TM gap above band 1 of a square photonic crystal of round rods, with plane group p4mm

Light in the plane of an infinite crystal obeys −∇²E = (2πν)² εE, for the field perpendicular to the plane, where ν is 1 over the vacuum wavelength. The cell is spanned by perpendicular vectors of length 1. With centres in fractional coordinates, ε = 16 in a disc of radius 0.21 centred at (1/2, 1/2); and ε = 1 elsewhere. Bound max ν₁(k) and min ν₂(k) over the Brillouin zone.

Bounds, including that on |k|, are rounded outwards (lower ones down, upper ones up). So are the percentages that bound gap/midgap, which come from the printed bounds on ν.

Wave vectors are listed in the reciprocal basis, so exp(2πi G·r) is periodic for integers G = (h, j), and |G|² = h² + j². The discs fill f = π×0.21² ≈ 0.1385 of the cell. So ε has mean 3.078 and Fourier coefficients 15 × f F S, where F = 2J₁(x)/x at x = 2π|G| × radius, and S is the mean of exp(−2πi G·r) over the centres. These are the first few, with each entry calculated from unrounded values:

G | G² | x | F | S | coefficient
(1, 0) | 1 | 1.32 | 0.798 | −1 | −1.658
(1, 1) | 2 | 1.87 | 0.624 | 1 | 1.296
(2, 0) | 4 | 2.64 | 0.348 | 1 | 0.724
(2, 1) | 5 | 2.95 | 0.242 | −1 | −0.503
(2, 2) | 8 | 3.73 | 0.022 | 1 | 0.045
(3, 0) | 9 | 3.96 | −0.025 | −1 | 0.053
(3, 1) | 10 | 4.17 | −0.062 | 1 | −0.129

Write [g] for a function's matrix in the kept plane waves. Ritz's method, with [ε], gives upper bounds. By Cauchy–Schwarz, multiplication by a positive g is at least the operator that is [1/g]⁻¹ on those waves and 0 on the rest. Apply that to g = c − ε, with a constant c > 16. The omitted waves then decouple and see ε = c. So replacing [ε] by c − [1/g]⁻¹ gives lower bounds, so long as each omitted wave has |k + G|² ≥ cν².

For example, at k = (1/2, 0) keep the two waves with |k + G|² = 0.25, the next having 1.25. The better standing wave puts 0.1385 + 0.1105 of its square in the discs, so ν₁² ≤ 0.25/(0.2490×16 + 0.7510×1), or ν₁ ≤ 0.230. For ν = 0.192, c ≈ 33.91, and the replacement's larger eigenvalue is c − 1/(0.2490×0.055835 + 0.7510×0.030386) ≈ 6.679, at most |k|²/ν² ≈ 6.782. So ν₁ ≥ 0.192 there.

Symmetry and time reversal leave 1/8 of the zone, a triangle with corners Γ = (0, 0), X = (1/2, 0) and M = (1/2, 1/2). There |k| ≤ 0.70711, so c = (least omitted |G| − 0.70711)²/0.5², rounded down, serves up to ν = 0.5. Where a coarse search puts the edges:

waves | next G² | c | ν₁ at M | ν₂ at X | time
13 | 5 | 9.35 | ≤ 0.244, no lower bound | ≤ 0.391, no lower bound | 3 ms
45 | 16 | 43.3 | [0.2347, 0.2387] | [0.3645, 0.3731] | 9 ms
137 | 45 | 144 | [0.23789, 0.23844] | [0.3710, 0.3723] | 44 ms
349 | 113 | 393 | [0.23829, 0.23842] | [0.37186, 0.37214] | 0.3 s

With 349 waves, the symmetry points and corners have:

k | vacuum ν² | ν₁ | ν₂
Γ | 0, 1 (×4) | [0.000, 0.001] | [0.463, 0.465]
X | 1/4 (×2) | [0.206, 0.207] | [0.371, 0.373]
M | 1/2 (×4) | [0.238, 0.239] | [0.424, 0.425]

The quadratic form is convex in k. So on a triangle, the top Ritz value in the centre's lowest state is greatest at a corner, and bounds ν₁ from above. Five triangles give ν₁ ≤ 0.2478:

corners | its ν there
Γ, (1/4, 0), (1/4, 1/4) | 0.0264, 0.1365, 0.1914
(1/4, 0), X, (1/4, 1/4) | 0.1424, 0.2364, 0.1812
(1/4, 1/4), X, (1/2, 1/4) | 0.1977, 0.2161, 0.2330
(1/4, 1/4), (1/2, 1/4), (3/8, 3/8) | 0.1940, 0.2339, 0.2291
(3/8, 3/8), (1/2, 1/4), M | 0.2307, 0.2282, 0.2478

For ν₂, take the lower-bound form, replace it by its tangent in k at the centre, and add a large penalty, of rank one, on its own lowest state there. The least eigenvalue is then at most ν₂², and concave in k, so it's least at a corner. Five triangles give ν₂ ≥ 0.3479:

corners | its ν there
Γ, (1/4, 0), (1/4, 1/4) | 0.4590, 0.4093, 0.4028
(1/4, 0), (3/8, 1/8), (1/4, 1/4) | 0.4072, 0.3865, 0.4106
(1/4, 0), X, (3/8, 1/8) | 0.4031, 0.3529, 0.3880
(1/4, 1/4), X, (1/2, 1/4) | 0.3988, 0.3479, 0.3876
(1/4, 1/4), (1/2, 1/4), M | 0.3901, 0.3893, 0.4075

Now bisect the worst cell repeatedly, each half keeping its parent's bound if that is better.

triangles | max ν₁ ≤ | min ν₂ ≥ | gap/midgap ≥ | time
1 + 1 | 0.3156 | 0.3269 | 3.5% | 0.1 s
5 + 5 | 0.2478 | 0.3479 | 33.6% | 0.7 s
20 + 20 | 0.2385 | 0.3717 | 43.6% | 2.8 s
20 + 80 | 0.2385 | 0.3718 | 43.6% | 8.5 s

So 0.2385 < ν < 0.3718 has no TM mode. Conversely ν₁ ≥ 0.23829 at M and ν₂ ≤ 0.37214 at X, which encloses both edges and limits the ratio to 43.9%. Before rounding, the cutoff's uncertainty in those two levels makes up nearly all of the enclosures' combined width. Those two Ritz states hold 96% and 64% of their electric energy where ε = 16.

TE modes fill this gap: band 1 runs from 0 at Γ to above 0.424 at M.

With 145 waves and other sizes:

radius | max ν₁ | min ν₂
0.18 | [0.259, 0.261] | [0.414, 0.417]
0.2 | [0.244, 0.246] | [0.384, 0.387]
0.22 | [0.231, 0.233] | [0.356, 0.359]
0.24 | [0.221, 0.223] | [0.330, 0.333]

Raising ε anywhere lowers every frequency, so 0.261 < ν < 0.33 stays free of TM modes even if each radius errs independently by up to 0.03.